A particle in a floor plan of eleven rectangles

· · A · · ·
· · B · · ·
· · C D E F
G H I J · ·
· · · K · ·

The columns are 1, 4, 2, 1, 1 and 2 wide, and the rows, from the top, 4, 2, 1, 2 and 1 high. Bound the lowest eigenvalue λ of the continuum −∇² in the lettered region, with ψ = 0 on its walls. Then bound the probabilities of some well-occupied rectangles.

Bounds, including those on probabilities, are rounded outwards (lower ones down, upper ones up). Gaps and the probabilities' ranges come from the printed bounds.

Enlarging the region lowers λ, so the enclosing 11×10 box gives λ ≥ π²(1/121 + 1/100) ≥ 0.1802. Rounding it into a disc of the same area 35 also lowers it (Faber–Krahn), so λ ≥ 2.4048²π/35 ≥ 0.5190. Along a wall-to-wall chord of length ℓ, the kinetic energy is at least π²/ℓ² per unit probability. Summed over the axis-parallel chords through a point, 1/ℓ² is 1/81 + 1/64 = 145/5184 in I; 1/81 + 1/36 = 13/324 in C; 1/64 + 1/16 = 5/64 in J; 1/36 + 1/16 = 13/144 in D; 1/81 + 1/4 = 85/324 in A and B; 1/64 + 1/4 = 17/64 in G and H; and no less in E, F and K. So λ ≥ 145π²/5184 ≥ 0.2760.

The inscribed 3×3 rectangle CDIJ gives λ ≤ 2π²/9 ≤ 2.194. A better trial state mixes the normalized ground states of three rectangles, each extended by zero: u₁ on CDIJ (3×3, level 2.194), u₂ on ABCI (2×9, level 2.590) and u₃ on GHIJ (8×2, level 2.622). Where they overlap, (∫uᵢuⱼ, ∫∇uᵢ·∇uⱼ) is (0.290, 0.354) for u₁u₂; (0.339, 0.425) for u₁u₃; (0.0900, 0.0249) for u₂u₃. These are rounded to the safe side, and ψ = 2u₁ + u₂ + u₃ has ∫ψ² ≥ 8.696 and ∫|∇ψ|² ≤ 17.1538, so λ ≤ 1.973.

Hersch's method gives each shared edge its own number p, and adds p∫ψ² over that edge to the energy on one side and −p∫ψ² on the other, which changes nothing in total. Each rectangle then separates into intervals with these Robin coefficients at their ends (∞ at walls), and λ is at least the lowest rectangle's level. The table gives each interval's two coefficients and its ground state, with rounded constants and coordinates measured within the rectangle, and adds up the exact levels, each rounded down.

rectangle | x ends: ground state | y ends: ground state | level ≥
A | (∞, ∞): sin(πx/2) | (−0.96, ∞): sinh(0.959(4−y)) | 2.467 − 0.920 = 1.547
B | (∞, ∞): sin(πx/2) | (−0.96, 0.96): exp(−0.96y) | 2.467 − 0.922 = 1.545
C | (∞, 1.14): sin(1.17x) | (−0.38, 0.96): sin(0.424(1−y) + 0.42) | 1.371 + 0.179 = 1.550
D | (−1.14, 2.88): sinh(1.00(1−x) + 0.36) | (0.04, ∞): sin(1.60(1−y)) | −1.000 + 2.546 = 1.546
E | (−2.88, 2.88): exp(−2.88x) | (∞, ∞): sin(πy) | −8.295 + 9.869 = 1.574
F | (−2.88, ∞): sinh(2.88(2−x)) | (∞, ∞): sin(πy) | −8.295 + 9.869 = 1.574
G | (∞, −1.29): sinh(0.960x) | (∞, ∞): sin(πy/2) | −0.923 + 2.467 = 1.544
H | (1.29, −0.96): sinh(0.960x + 0.96) | (∞, ∞): sin(πy/2) | −0.922 + 2.467 = 1.545
I | (0.96, 0.59): cos(0.773x − 0.89) | (∞, 0.38): sin(0.972y) | 0.596 + 0.944 = 1.540
J | (−0.59, ∞): sin(1.06(1−x)) | (2.9, −0.04): sin(0.645y + 0.22) | 1.133 + 0.416 = 1.549
K | (∞, ∞): sin(πx) | (∞, −2.9): sinh(2.88y) | 9.869 − 8.306 = 1.563

Hence λ ≥ 1.540, set by I. Subdividing tightens this. Each row below uses the optimal p on its grid for the lower bound, and Rayleigh–Ritz with piecewise biquadratic functions for the upper one. Graded parts grow as 1:3:5:… from both ends.

parts per side | numbers p | functions | lower | upper | gap/upper | time
1 | 11 | 23 | 1.545 | 1.721 | 10% | 8 ms
2 equal | 66 | 133 | 1.583 | 1.687 | 6.2% | 20 ms
4 equal | 308 | 617 | 1.623 | 1.676 | 3.2% | 40 ms
8 equal | 1320 | 2641 | 1.647 | 1.671 | 1.4% | 0.1 s
8 graded | 1320 | 2641 | 1.657 | 1.669 | 0.72% | 0.1 s
16 graded | 5456 | 10913 | 1.6651 | 1.6684 | 0.20% | 0.7 s

The certificate's 1.540 closes 89% of the gap between Faber–Krahn's 0.5190 and the upper bound 1.6684.

Add a potential ±v where the ground state has probability P. As a trial state it gives λ(±v) ≤ λ ± vP, so with λ ≤ 1.6684, Hersch's lower bounds on λ(+v) and λ(−v) confine P.

place | v | λ(+v) ≥ | λ(−v) ≥ | proved range of P | best trial state
I | 0.2 | 1.7696 | 1.5505 | 50.6% to 59.0% | 54.9%
C | 0.5 | 1.7669 | 1.5370 | 19.7% to 26.3% | 22.8%
J | 0.5 | 1.7032 | 1.6149 | 6.9% to 10.7% | 8.8%
B | 0.5 | 1.6839 | 1.6297 | 3.1% to 7.8% | 5.1%